Random isotopes in a harmonic honeycomb lattice: the zero-point energy

Atoms of mass 1 on an infinite honeycomb lattice move in two dimensions. A spring along the unit vector d costs ½K(d·(x_i − x_j))², with K = 2 to first neighbours (3/2 springs per atom) and K = 1 to second neighbours (3 springs per atom). Independently, with probability 1/2, each atom has its mass multiplied by 1/9.
Bound the quantum ground-state energy per atom, e, with ħ = 1.

Bounds and ranges, including those in percent, are rounded outwards (lower ends down, upper ends up). Gaps and other percentages come from the printed bounds.

Let ξ = 1 or 9 be the factor on an atom's inverse mass, so that ξ_k = ⟨ξᵏ⟩ = 5, 41, 365, 3281. With D the force-constant matrix in mass-weighted coordinates, e = ½ tr √D per atom. This is 2.3352 to 2.3355 if every ξ = 1, and 7.0058 to 7.0065 if every ξ = 9. It is jointly concave in the ξ's and, as a trace norm, jointly convex in their square roots. By Jensen's inequality, the uniform crystal with ξ = 5 gives e ≤ 5.223, and that with ξ = 4 = ⟨√ξ⟩² gives e ≥ 4.670. The latter is also the energy of two pure domains, up to rounding.

At most μ₀ = 2 modes per atom can have ω > 0. The moments μ_k = tr Dᵏ per atom are sums over closed walks on the atoms. Staying has the matrix weight Σ K ddᵀ/m, and stepping along a spring −K ddᵀ/m. Using one atom j times brings a factor ξ_j:
μ₁ = 12ξ₁ = 60
μ₂ = 72ξ₂ + 18ξ₁² = 3402
μ₃ = 432ξ₃ + 324ξ₁ξ₂ − (51/2)ξ₁³ = 441825/2
μ₄ = 2592ξ₄ + 2592ξ₁ξ₃ + 1350ξ₂² − 396ξ₁²ξ₂ + (75/2)ξ₁⁴ = 30243279/2

Now 2e sums ω over the modes, and μ_k sums ω²ᵏ. By Hölder's inequality, e ≤ ½√(μ₀μ₁) ≤ 5.478 and e ≥ ½√(μ₁³/μ₂) ≥ 3.984. Polynomials that are nonnegative for ω ≥ 0 and have no odd power beyond ω, summed over the modes, do better:
(ω − 3)²(ω − 8)²(ω² + 22ω + 145) = ω⁶ − 170ω⁴ + 13465ω² − 63888ω + 83520 ≥ 0, so 127776e ≤ 83520μ₀ + 13465μ₁ − 170μ₂ + μ₃, or e ≤ 4.833.
ω(ω − 5)²(ω − 8)²(209ω³ + 5434ω² + 50441ω + 175760) = 209ω⁸ − 38802ω⁶ + 2673089ω⁴ − 102084800ω² + 281216000ω ≥ 0, so 562432000e ≥ 102084800μ₁ − 2673089μ₂ + 38802μ₃ − 209μ₄, or e ≥ 4.343.

Such polynomials with n double roots need the moments up to μ_2n, and the best roots are Gauss nodes. The moments are exact, from an expansion in the fluctuations of ξ with the listed number of terms.
n | μ_2n/μ_(2n−1) | terms | e ≥ | e ≤ | gap/upper bound | seconds from n − 1 to n
2 | 68.5 | 3156 | 4.362 | 4.830 | 9.7% | 0.01
3 | 72.5 | 30552 | 4.565 | 4.748 | 3.9% | 0.07
4 | 75.0 | 266616 | 4.636 | 4.730 | 2.0% | 0.7
5 | 76.7 | 2231124 | 4.661 | 4.721 | 1.3% | 8
The moments haven't caught up with the lower bound from uniform crystals, and 4.670 ≤ e ≤ 4.721.

The random mixture lies at most 1.1% above two pure domains. At other probabilities, with n = 4 or the domains for the lower bound:
probability | μ₁ | μ₂ | e ≥ | e ≤ | excess over domains
0.1 | 21.6 | 706.32 | 2.8022 (domains) | 2.8321 | at most 1.1%
0.25 | 36 | 1674 | 3.502 (domains) | 3.555 | at most 1.5%
0.75 | 84 | 5274 | 5.838 (domains) | 5.885 | at most 0.81%
0.9 | 98.4 | 6466.32 | 6.5387 (domains) | 6.5666 | at most 0.43%